12 repelling beads joined by 11 springs into a star with arms of 2, 2, 2, 2 and 3 springs

Classical beads a to l move in three dimensions. Each of the springs ab, bc, cd, cf, ch, cj, de, fg, hi, jk, kl has the energy r²/2, and each of the 66 pairs of beads adds 1/r, r being their distance. Springs can cross. Enclose the lowest energy E₀.

Bounds are rounded outwards (lower ones down, upper ones up), the best c down, and energies in other dimensions up. Unless stated otherwise, gaps come from the printed bounds, and shares of the gap are rounded so that they add up.

For any w > 0, 1/r ≥ m(w) − wr²/2 with m = (3/2)w^(1/3), and equality at w = 1/r³. Giving each pair a weight w leaves Σ m(w) plus a quadratic form in the positions, with the matrix Ω = L − L(w), where L is the springs' graph Laplacian and L(w) that of the weights. So Ω ⪰ 0 proves E₀ ≥ Σ m(w).

Equal weights. The degrees are 1, 2, 5, 2, 1, 2, 1, 2, 1, 2, 2, 1, and det(λ − L) = λ(λ − 2)(λ² − 3λ + 1)³(λ⁴ − 11λ³ + 35λ² − 34λ + 6). Its lowest nonzero root, 0.22496, must cover the eigenvalue 12w of L(w), so w = 0.01874 (rounded down) and E₀ ≥ 26.29.

Paths. There are 11, 16, 21, 14, 4 pairs at graph distances D = 1, 2, 3, 4, 5. Try w = c/D³. By Cauchy–Schwarz a pair's r² is at most D times the sum of r² along a shortest path, so it loads each spring there by c/D², shared equally among such paths. The loads, divided by c, are
cj: 1 + 5/4 + 9/9 + 8/16 + 4/25 = 3.91
bc cd cf ch: 1 + 5/4 + 8/9 + 5/16 + 1/25 = 3.4914
jk: 1 + 2/4 + 5/9 + 8/16 + 4/25 = 2.7156
ab de fg hi: 1 + 1/4 + 4/9 + 4/16 + 1/25 = 1.9844
kl: 1 + 1/4 + 1/9 + 4/16 + 4/25 = 1.7711
Loads up to 1 keep Ω ⪰ 0, so c ≈ 0.2558. The unrounded c gives m ≈ 0.9521, 0.4761, 0.3174, 0.2380, 0.1904 and E₀ ≥ 28.84. Testing Ω directly allows c = 0.3767, for 32.82.

Free weights. E is convex in the Gram matrix of the beads, so its minimum in 11 dimensions is easy to find, and its unrounded distances give the best w, here rounded down.
pairs | D | r | w | m | r in 3D
ab de fg hi | 1 | 1.229 | 0.538 | 1.2200 | 1.23–1.24
bc cd cf ch | 1 | 1.625 | 0.232 | 0.9217 | 1.63
cj | 1 | 1.749 | 0.186 | 0.8562 | 1.75
jk | 1 | 1.423 | 0.347 | 1.0541 | 1.43
kl | 1 | 1.176 | 0.614 | 1.2749 | 1.18
ac ce cg ci | 2 | 2.854 | 0.043 | 0.5255 | 2.87
bd bf bh df dh fh | 2 | 2.546 | 0.0606 | 0.5892 | 2.26–3.25
bj dj fj hj | 2 | 2.704 | 0.0505 | 0.5544 | 2.49–2.92
ck | 2 | 3.172 | 0.0313 | 0.4727 | 3.18
jl | 2 | 2.599 | 0.0569 | 0.5769 | 2.60
ad af ah be bg bi dg di ef eh fi gh | 3 | 3.587 | 0.0216 | 0.4177 | 3.24–4.48
aj ej gj ij | 3 | 3.755 | 0.0188 | 0.3989 | 3.49–4.02
bk dk fk hk | 3 | 3.952 | 0.0161 | 0.3788 | 3.68–4.22
cl | 3 | 4.348 | 0.0121 | 0.3444 | 4.35
ae ag ai eg ei gi | 4 | 4.461 | 0.0112 | 0.3356 | 3.97–5.71
ak ek gk ik | 4 | 4.843 | 0.0088 | 0.3097 | 4.46–5.22
bl dl fl hl | 4 | 5.055 | 0.00774 | 0.2967 | 4.77–5.34
al el gl il | 5 | 5.852 | 0.00499 | 0.2563 | 5.42–6.27
Ω has the diagonal 0.288, 0.909, 3.671, 0.909, 0.288, 0.909, 0.288, 0.909, 0.288, 1.133, 0.908, 0.266, and exact elimination finds only the positive pivots 0.288, 0.168, 0.755, 0.667, 0.002, 0.613, 0.002, 0.519, 0.002, 0.169, 0.01. So E₀ ≥ 34.58. Weights of 14 digits (0.01 s) give 34.61, and with the best of 150 descents in 3D,
34.61 ≤ E₀ ≤ 34.88.

Relative to the upper bound, the gap is 25% with equal weights, 17% with paths, 5.9% with the best c and 0.77% with free weights. The relaxed optimum spans 4 dimensions (numerically), with Σx² = 34.2, 13.2, 13.2, 13.2 along its principal axes. The trial has Σx² = 36.0, 21.6, 16.6. Of the gap, from unrounded values, under 0.1% is the quadratic form Ω, and the tangents lose over 99.9%, led by the rows of ad (34.2%), bd (30.4%) and ae (17.5%). The best energies found in 1D (47.33) and in 2D (35.58) obey the same bound.